Weighted cluster bounds for the attractive Hubbard model on the honeycomb lattice at n = 1/4

Spin-½ electrons move on an infinite two-dimensional lattice with sites A and B in each cell. Each cell's bonds, with the far end's cell offset in brackets, are A–B, B–A(1,0), B–A(0,1). Each site has three bonds.

  H = −Σ_bonds t T_ij + Σ_sites U d_i,

with T_ij = Σ_σ (c†_iσ c_jσ + h.c.), n_i = n_i↑ + n_i↓ and d_i = n_i↑ n_i↓. Here t = 1 and U = −4. There are n = 1/4 electrons per site, or 1/2 per cell, and e is the ground-state energy per site. How well do clusters of 2 to 8 sites, and stars, bound e from below?

Bounds are rounded outwards (lower ones down, upper ones up), and levels are rounded down unless marked “about”; a tiny safety margin can shift even round values. Unless stated otherwise, gaps and percentages come from the printed numbers.

Single bonds. Sharing each site's terms equally among its bonds writes H as a sum of two-site operators h.
  3 per cell: h = −T_12 − (4/3)(d_1 + d_2). Its covalent and even ionic singlets form [[0, −2], [−2, −4/3]]. With N = 0 to 4 electrons the lowest levels are 0, −1, −2/3 − (2/3)√10 ≥ −2.7749, −7/3 and −8/3.
A bond holds N = 1/2 on average, and the cheapest mixture has N = 0 and 2, with weights 3/4 and 1/4, so e ≥ 3/2 × [3/4 × (0) + 1/4 × (−2.7749)] ≥ −1.0406.

Stars. Give each site its own terms, with μ = −3, and half of each of its bonds. Its neighbours then enter through a single orbital 2, with hopping ½√(Σt²).
  Σt² = 3 × 1², so h = −√0.75 T_12 − 4 d_1 + 3 n_1, with lowest levels 0, 1.5 − √3 ≥ −0.2321, −0.5142, 1.5 and 2 for N = 0 to 4.
So e ≥ [2 × (−0.5142) − 3 × 0.5]/2 = −1.2642.

Upper bounds come from trial states. Uncorrelated sites, filled at random so as to minimize just the on-site terms, have energy −0.5. A BCS state (on-site pair amplitudes up to 0.24) gives e ≤ −0.7802. Separate strips holding 11/12 of the bonds, in matrix-product states of bond dimension 120, give e ≤ −0.7802. A gap is the distance from a lower bound to −0.7802, relative to the energy −0.5 + 0.7802 = 0.2802 gained over the uncorrelated sites.

Anderson's clusters. Averaging a ground state over the lattice's symmetries keeps its energy and gives equivalent terms equal means. All sites are equivalent. So if a cluster operator h has the same total coefficient, for each type of term, as one cell of H − μ Σ n_i, then 2e − 0.5μ = ⟨h⟩, which is at least the lowest level λ of h over all sectors of particle number and Sᶻ. Each bound has its own best μ, and a cluster's means refer to a mixture of the lowest states of h with the right density. The table gives the lower bound on e when each total is shared equally, and when the shares are optimized. Sites are named by position, so B10 is site B of cell (1,0).
row | sites | shape | bonds | largest sector | equal weights | optimized | gap | seconds
(a) | A00 B00 A01 | path | 2 | 9 | −1.0368 | −0.9716 | 68% | <0.1
(b) | A00 B00 A01 A10 | star | 3 | 36 | −1.0851 | −0.9331 | 55% | <0.1
(c) | A01 B01 A10 B10 A11 | path | 4 | 100 | −1.0068 | −0.9227 | 51% | 0.1
(d) | A00 B00 A01 B01 A10 | tree | 4 | 100 | −1.0658 | −0.9132 | 47% | 0.2
(e) | B00 A01 B01 A10 B10 A11 | 6-ring | 6 | 400 | −0.9132 | −0.9132 | 47% | 0.1
(f) | A01 B01 A02 B10 A11 B11 | tree | 5 | 400 | −1.0838 | −0.8979 | 42% | 0.3
(g) | A00 B00 A01 B01 A10 B10 A11 | 6-ring, one dangling site | 7 | 1225 | −0.9474 | −0.8946 | 41% | 1
(h) | A01 B01 A02 B02 B10 A11 B11 | tree | 6 | 1225 | −1.0730 | −0.8885 | 39% | 1
(i) | A01 B01 A02 B02 B10 A11 B11 A12 | 6-ring, two dangling sites | 8 | 4900 | −0.9771 | −0.8823 | 36% | 9
(j) | A01 B01 A02 A10 B10 A11 B11 A20 | tree | 7 | 4900 | −1.0794 | −0.8807 | 36% | 4
With equal weights (b), (d), (f), (g), (h), (i) and (j) each lose to some smaller cluster. Optimized, (f) with 6 sites beats every equal-weight row. At equal size, optimized (f) beats (e), (h) beats (g) and (j) beats (i) despite having fewer bonds.

Number the sites as listed, from 1. Row (a) has bonds 12 23. Its optimized weights, at μ = −3.89, round to
  h = −3(T_12 + T_23)/2 − 2.23(d_1 + d_3)/2 − 5.77 d_2 + 3(n_1 + n_3)/2 + 4.78 n_2.
With 0, 1, 2, … electrons the lowest levels are about 0.000, 0.46, 0.005, 1.18, 1.73, 5.63, 7.56. The proved minimum gives e ≥ [−0.0001 − 3.89 × 0.5]/2 ≥ −0.9726. A separate certificate, not shown, has less rounded coefficients, and its own minimum over all particle numbers gives −0.9716.

Row (d) has bonds 12 23 25 34. Its optimized weights, at μ = −3.65, round to
  h = −1.61(T_12 + T_25)/2 − 1.12 T_23 − 0.27 T_34 − 1.54(d_1 + d_5)/2 − 4.75 d_2 − 1.89 d_3 + 0.18 d_4 + 1.65(n_1 + n_5)/2 + 3.87 n_2 + 1.72 n_3 + 0.06 n_4.
The levels are about 0.000, −0.002, −0.002, 0.07, 0.26, 0.87, 1.04, 1.90, 2.29, 5.39, 6.60. The proved minimum gives e ≥ [−0.0020 − 3.65 × 0.5]/2 = −0.9135. A separate certificate with less rounded coefficients gives −0.9132.

Row (f) has bonds 12 23 25 45 56. Its optimized weights, at μ = −3.59, round to
  h = −1.88(T_12 + T_23 + T_45 + T_56)/4 − 1.12 T_25 − 1.42(d_1 + d_3 + d_4 + d_6)/4 − 6.58(d_2 + d_5)/2 + 1.69(n_1 + n_3 + n_4 + n_6)/4 + 5.49(n_2 + n_5)/2.
The levels are about 0.000, 0.13, −0.001, 0.22, 0.28, 0.60, 0.69, 1.02, 1.12, 2.24, 2.72, 5.33, 6.36. The proved minimum gives e ≥ [−0.0011 − 3.59 × 0.5]/2 ≥ −0.8981. A separate certificate with less rounded coefficients gives −0.8979.

Row (j) has bonds 12 23 26 45 56 58 67. In its certificate, at μ = −3.52, h is the sum over rows of the coefficient times the average of the operators.
operators | equal share | mean at equal shares (uncertified) | optimized coefficient, rounded
T_ij, total −3:
  T_12, T_23, T_45, T_58 | 4/7 | 0.33 | −0.99
  T_26, T_56 | 2/7 | 1.04 | −1.59
  T_67 | 1/7 | 0.56 | −0.42
d_i, total −8:
  d_1, d_3, d_4, d_8 | 1/2 | 0.01 | −0.64
  d_2, d_5 | 1/4 | 0.11 | −3.83
  d_6 | 1/8 | 0.21 | −3.17
  d_7 | 1/8 | 0.01 | −0.36
n_i, total 7.04:
  n_1, n_3, n_4, n_8 | 1/2 | 0.06 | 0.81
  n_2, n_5 | 1/4 | 0.44 | 3.23
  n_6 | 1/8 | 0.75 | 2.61
  n_7 | 1/8 | 0.11 | 0.39
The levels are about 0.000, 0.07, −0.001, 0.09, 0.10, 0.26, 0.31, 0.47, 0.53, 0.71, 0.76, 1.34, 1.60, 2.61, 2.97, 5.20, 6.08. The proved minimum gives e ≥ [−0.0014 − 3.52 × 0.5]/2 = −0.8807. Equal weights let ⟨T_26⟩ exceed ⟨T_12⟩ by 0.71, and the optimum brings both to about 0.44.

Reweighting (j) gains 0.1987, or 66% of its gap at equal weights. By the unrounded bounds of separate runs, reweighting only n_i gives 76% of that gain, only d_i gives 47% and only T_ij gives 42%. Reweighting all but n_i gives 60%, all but d_i gives 76% and all but T_ij gives 93%.

The gap 0.1005 of (j) splits among the terms of H by the difference of their uncertified means:
term | coefficient per site | mean in the bound | in the best trial state | part of the gap
T_ij | −1.5 | 0.436 | 0.326 | 0.165
d_i | −4 | 0.057 | 0.073 | −0.064

Result: −0.8807 ≤ e ≤ −0.7802, a gap of 36%. The lower bound comes from row (j), as worked above.